Testing second-order perturbation theory for a linear rotor in an axial field

(a) A linear rotor has H = L² + V with V = cos θ − (1/2) cos²θ, in units of its rotational constant. E₀ is its lowest energy. Let C be the energy through second order in P = V. First order is too high and the second-order term is negative, which suggests E₀ ≥ C. Prove or refute this.
(b) As in (a), with V = 3 cos θ − (1/2) cos²θ.

Bounds are rounded outwards (lower ones down, upper ones up), and in the proof C is rounded towards E₀. Gaps and percentages come from the rounded numbers as printed.

(a) The ground state has no node, so work among functions of θ alone. Here ∇²ψ = ψ″ + ψ′ cot θ, with weight sin θ. With c = cos θ ∈ [−1, 1], V = c − c²/2.

Without P = c − c²/2 the state is φ = 1, at energy 0. Averaging over the normalized measure, ⟨cⁿ⁺²⟩/⟨cⁿ⟩ = (n + 1)/(n + 3) and odd moments vanish, so ⟨c²⟩ = 1/3 and ⟨c⁴⟩ = 1/5. Then the first order is ⟨−c²/2 + c⟩ = −1/6. The correction gφ solves −∇²g = c²/2 − c − 1/6, and matching powers gives g = c²/12 − c/2. The second order is
  ⟨g(P + 1/6)⟩ = ⟨−c⁴/24 + c³/3 − 35c²/72 − c/12⟩ = −1/120 − 35/216 = −23/135
so C = −1/6 − 23/135 = −91/270 > −0.3371.

Take ψ = 1 − c/2 + c²/8, so that ψ′ = (1/2 − c/4) sin θ. Averaging over the normalized measure, ⟨cⁿ⁺²⟩/⟨cⁿ⟩ = (n + 1)/(n + 3) and odd moments vanish, so ⟨c²⟩ = 1/3, ⟨c⁴⟩ = 1/5 and ⟨c⁶⟩ = 1/7. Then
  norm = ⟨c⁴/64 − c³/8 + c²/2 − c + 1⟩ = 1/320 + 1/6 + 1 = 1123/960
  kinetic = ⟨−c⁴/16 + c³/4 − 3c²/16 − c/4 + 1/4⟩ = −1/80 − 1/16 + 1/4 = 7/40
  potential = ⟨−c⁶/128 + 5c⁵/64 − 3c⁴/8 + c³ − 3c²/2 + c⟩ = −1/896 − 3/40 − 1/2 = −2581/4480
and E₀ ≤ (7/40 − 2581/4480)/(1123/960) = −5391/15722 < −0.3428. That is less than C, so the claim is false.

A valid lower bound. For real W(θ), integrating ‖ψ′ + Wψ‖² by parts gives H = A†A + U, with A = d/dθ + W and U = V + div W − W², where div W = W′ + W cot θ. As A†A ≥ 0, E₀ ≥ inf U, and a number lies under U if the difference can be written with no negative term. With W = a sin θ, U = (a² − 1/2)c² + (2a + 1)c − a², and inf U is largest near a = −0.500. For W = −(1/2) sin θ,
  div W = −c and W² = 1/4 − c²/4
  U = −c²/4 − 1/4
  U + 1/2 = 1/4 − c²/4 = (1/4)(1 − c²) ≥ 0
so E₀ ≥ −1/2 = −0.5.

So −0.5000 ≤ E₀ ≤ −0.3428, a gap of 14% of the zero-point energy (1.16). Numerically (uncertified) E₀ ≈ −0.34465. On the same scale the lower bound misses it by 13%, and the upper by 0.16%. C ≈ −0.33704 lies above the numerical E₀ by 0.66% of that scale.

(b) With c = cos θ ∈ [−1, 1], V = 3c − c²/2.

Without P = 3c − c²/2 the state is φ = 1, at energy 0. Averaging over the normalized measure, ⟨cⁿ⁺²⟩/⟨cⁿ⟩ = (n + 1)/(n + 3) and odd moments vanish, so ⟨c²⟩ = 1/3 and ⟨c⁴⟩ = 1/5. Then the first order is ⟨−c²/2 + 3c⟩ = −1/6. The correction gφ solves −∇²g = c²/2 − 3c − 1/6, and matching powers gives g = c²/12 − 3c/2. The second order is
  ⟨g(P + 1/6)⟩ = ⟨−c⁴/24 + c³ − 323c²/72 − c/4⟩ = −1/120 − 323/216 = −203/135
so C = −1/6 − 203/135 = −451/270 < −1.6703.

With W = a sin θ, U = (a² − 1/2)c² + (2a + 3)c − a², and inf U is largest near a = −1.08. For W = −(9/8) sin θ,
  div W = −9c/4 and W² = 81/64 − 81c²/64
  U = 49c²/64 + 3c/4 − 81/64
  U + 93/64 = 49c²/64 + 3c/4 + 3/16 = (49/64)(c + 24/49)² + 3/784 ≥ 0
so E₀ ≥ −93/64 > −1.4532. That exceeds C, so the claim is true here.

Upper bound. The mean energy of any trial state is at least E₀. Take ψ = 1 − c, so that ψ′ = sin θ. Averaging over the normalized measure, ⟨cⁿ⁺²⟩/⟨cⁿ⟩ = (n + 1)/(n + 3) and odd moments vanish, so ⟨c²⟩ = 1/3 and ⟨c⁴⟩ = 1/5. Then
  norm = ⟨c² − 2c + 1⟩ = 1/3 + 1 = 4/3
  kinetic = ⟨−c² + 1⟩ = −1/3 + 1 = 2/3
  potential = ⟨−c⁴/2 + 4c³ − 13c²/2 + 3c⟩ = −1/10 − 13/6 = −34/15
and E₀ ≤ (2/3 − 34/15)/(4/3) = −6/5 = −1.2.

A more flexible state does better. Take ψ = 1 − 4c/3 + 2c²/3, so that ψ′ = (4/3 − 4c/3) sin θ. With ⟨c⁶⟩ = 1/7 as well,
  norm = ⟨4c⁴/9 − 16c³/9 + 28c²/9 − 8c/3 + 1⟩ = 4/45 + 28/27 + 1 = 287/135
  kinetic = ⟨−16c⁴/9 + 32c³/9 − 32c/9 + 16/9⟩ = −16/45 + 16/9 = 64/45
  potential = ⟨−2c⁶/9 + 20c⁵/9 − 62c⁴/9 + 32c³/3 − 17c²/2 + 3c⟩ = −2/63 − 62/45 − 17/6 = −297/70
and E₀ ≤ (64/45 − 297/70)/(287/135) = −5331/4018 < −1.3267.

So −1.4532 ≤ E₀ ≤ −1.3267, a gap of 5.8% of the zero-point energy (2.17). Numerically (uncertified) E₀ ≈ −1.33441. On the same scale the lower bound misses it by 5.5%, and the upper bounds −1.2000 and −1.3267 by 6.2% and 0.36%. C ≈ −1.67037 lies below the numerical E₀ by 15% of that scale.